Magnetization steps of spins 3/2 on a polyhedron of 1 triangle, 6 quadrilaterals and 3 pentagons

All 13 sites have spin s = 3/2. H = Σ J Sᵢ·Sⱼ over 21 bonds:
J = 1 on the path 1–2–…–13, 1–7, 1–8, 2–5, 3–9, 3–13, 4–12, 5–11, 6–10, 10–13
Bound the lowest energy E(S) of each total spin. With M the total Sᶻ, which M are provably the ground state's in H − hM?

Bounds on E(S) are rounded outwards (lower ones down, upper ones up), and the largest ε is rounded up. Gaps, steps and percentages come from the printed numbers.

The polarized state has E(39/2) = 21×2.25 = 47.25. A magnon Σ uᵢS⁻ᵢ lowers this by ε if εuᵢ = Σⱼ J sⱼ(uᵢ − uⱼ). Here Σⱼ J sⱼ is 4.5 on {1,2,4,6,7,8,9,11,12,13} and 6 on {3,5,10}, which leads to ε(ε⁴ − 21ε³ + 144ε² − (729/2)ε + 1053/4)(ε⁴ − 21ε³ + (315/2)ε² − (3969/8)ε + 8829/16)² = 0. The largest ε is the top root of ε⁴ − 21ε³ + 144ε² − (729/2)ε + 1053/4, just under 9.9113. With each spin split into 2s spins 1/2, magnons are bosons whose hard cores and SᶻSᶻ repulsion (J > 0) only raise the energy, so E(39/2 − k) ≥ 47.25 − 9.9113k, and ε is the saturation field.

For S = 7/2, split H − 1.2M into solvable pieces, whose minima add up to a lower bound. S(A) sums the spins on the sites A, and a ⊗ b → c gives the sizes of two spins and of their sum. M′ is a piece's own M:
  0.8 S₁·S₂ − 0.8M′ is least at 3/2 ⊗ 3/2 → 0: 0.8×(−3.75) − 0.8×0 = −3; likewise S₆·S₇ and S₈·S₉
  0.2 S₂·S(1,3,5) is least at 3/2 ⊗ 9/2 → 3: 0.2×(−8.25) = −1.65; likewise S₆·S(5,7,10) and S₉·S(3,8,10)
  0.6 S₃·S(2,4,9,13) is least at 3/2 ⊗ 6 → 9/2: 0.6×(−10.5) = −6.3; likewise S₅·S(2,4,6,11) and S₁₀·S(6,9,11,13)
  0.6 S₁₂·S(4,11,13) is least at 3/2 ⊗ 9/2 → 3: 0.6×(−8.25) = −4.95
  0.5 S(1,7,8)² − 0.4M′ is least at spin 1/2: 0.5×0.75 − 0.4×(1/2) = 0.175
  0.2 S(2,4)·S(3,5) − 0.4M′ is least at 3 ⊗ 3 → 1: 0.2×(−11) − 0.4×1 = −2.6; likewise S(3,10)·S(9,13) and S(5,10)·S(6,11)
  0.2 S(3,12)·S(4,13) − 0.4M′ is least at 3 ⊗ 3 → 1: 0.2×(−11) − 0.4×1 = −2.6; likewise S(4,11)·S(5,12) and S(10,12)·S(11,13)
Bonds in several pieces get their full J: 0.8 + 0.2 = 1 on 1–2; 0.6 + 2×0.2 = 1 on 2–3, 3–4, 4–12 (and bonds equivalent by symmetry). The pieces' fields total 0.8 + 0.4 = 1.2 on 1, 2, 6, 7, 8, 9; 3×0.4 = 1.2 on 3, 4, 5, 10, 11, 12, 13. Subtract the squares' s(s+1) terms, 5.625. The sum is −3×3 − 3×1.65 − 3×6.3 − 4.95 + 0.175 − 3×2.6 − 3×2.6 − 5.625 = −58.85, so at M = S, E(S) ≥ −58.85 + 1.2S.

A moment bound minimizes ⟨H⟩ requiring only ⟨O†O⟩ ≥ 0 for spin polynomials O of a given degree, and that S² acts as S(S+1) in the moments used. From degree 2 it also uses two facts about a sector's lowest state: ⟨[H, Sᵢ·Sⱼ×Sₖ]⟩ = 0, and ⟨[O, [H, O]]⟩ ≥ 0 for O = Σ c Sᵢ·Sⱼ. At S = 7/2 the sizes are 20 (<0.1 s) and 602 (1 s) moments. Certified bounds on E(S), with the pieces retuned for each S:
S | multiplets | magnons ≥ | pieces ≥ | degree 1 ≥ | degree 2 ≥ | trial ≤
37/2 | 12 | 37.338 | 36.750 | 12.414 | 37.160 | 37.339
35/2 | 78 | 27.427 | 26.250 | 4.051 | 27.746 | 28.031
33/2 | 364 | 17.516 | 16.650 | −3.714 | 18.998 | 19.355
31/2 | 1352 | 7.604 | 7.768 | −11.020 | 10.910 | 11.320
29/2 | 4212 | −2.307 | −0.384 | −17.879 | 3.471 | 3.931
27/2 | 11,362 | −12.218 | −8.152 | −24.289 | −3.385 | −2.814
25/2 | 27,092 | −22.130 | −15.677 | −30.253 | −9.739 | −8.924
23/2 | 57,915 | −32.041 | −22.228 | −35.770 | −15.618 | −14.740
21/2 | 112,112 | −41.952 | −28.341 | −40.843 | −21.031 | −20.069
19/2 | 197,912 | −51.863 | −34.084 | −45.470 | −25.980 | −24.922
17/2 | 320,112 | −61.775 | −38.917 | −49.653 | −30.468 | −29.477
15/2 | 475,696 | −71.686 | −43.393 | −53.394 | −34.493 | −33.430
13/2 | 649,936 | −81.597 | −47.650 | −56.692 | −38.053 | −37.001
11/2 | 815,112 | −91.509 | −51.146 | −59.548 | −41.139 | −40.155
9/2 | 933,712 | −101.420 | −53.450 | −61.963 | −43.729 | −42.701
7/2 | 966,602 | −111.331 | −54.650 | −63.938 | −45.779 | −44.855
5/2 | 884,520 | −121.243 | −54.750 | −65.467 | −47.274 | −46.487
3/2 | 679,172 | −131.154 | −54.750 | −66.152 | −48.055 | −47.524
1/2 | 369,512 | −141.065 | −54.750 | −65.676 | −47.893 | −47.188

Relative to the spectrum's width, about 47.25 + 47.524 = 94.774, the worst gaps to the trial energies are 99.1% for magnons (at S = 1/2), 12% for pieces (at S = 11/2), 26% for degree 1 (at S = 37/2) and 1.1% for degree 2 (at S = 15/2).

M = S is lowest wherever its trial energy − hS is below the lower bound − hS′ of every other spin S′. That proves these steps below saturation:
  M = 35/2 between h = 28.031 − 18.998 = 9.033 and 37.338 − 28.031 = 9.307
  M = 37/2 between h = 37.339 − 27.746 = 9.593 and 47.25 − 37.339 = 9.911
The widest of these, at 37/39 of the full M, spans 3.2% of the saturation field. The table leaves M = 1/2, 3/2, 5/2, 7/2, 9/2, 11/2, 13/2, 15/2, 17/2, 19/2, 21/2, 23/2, 25/2, 27/2, 29/2, 31/2 and 33/2 undecided.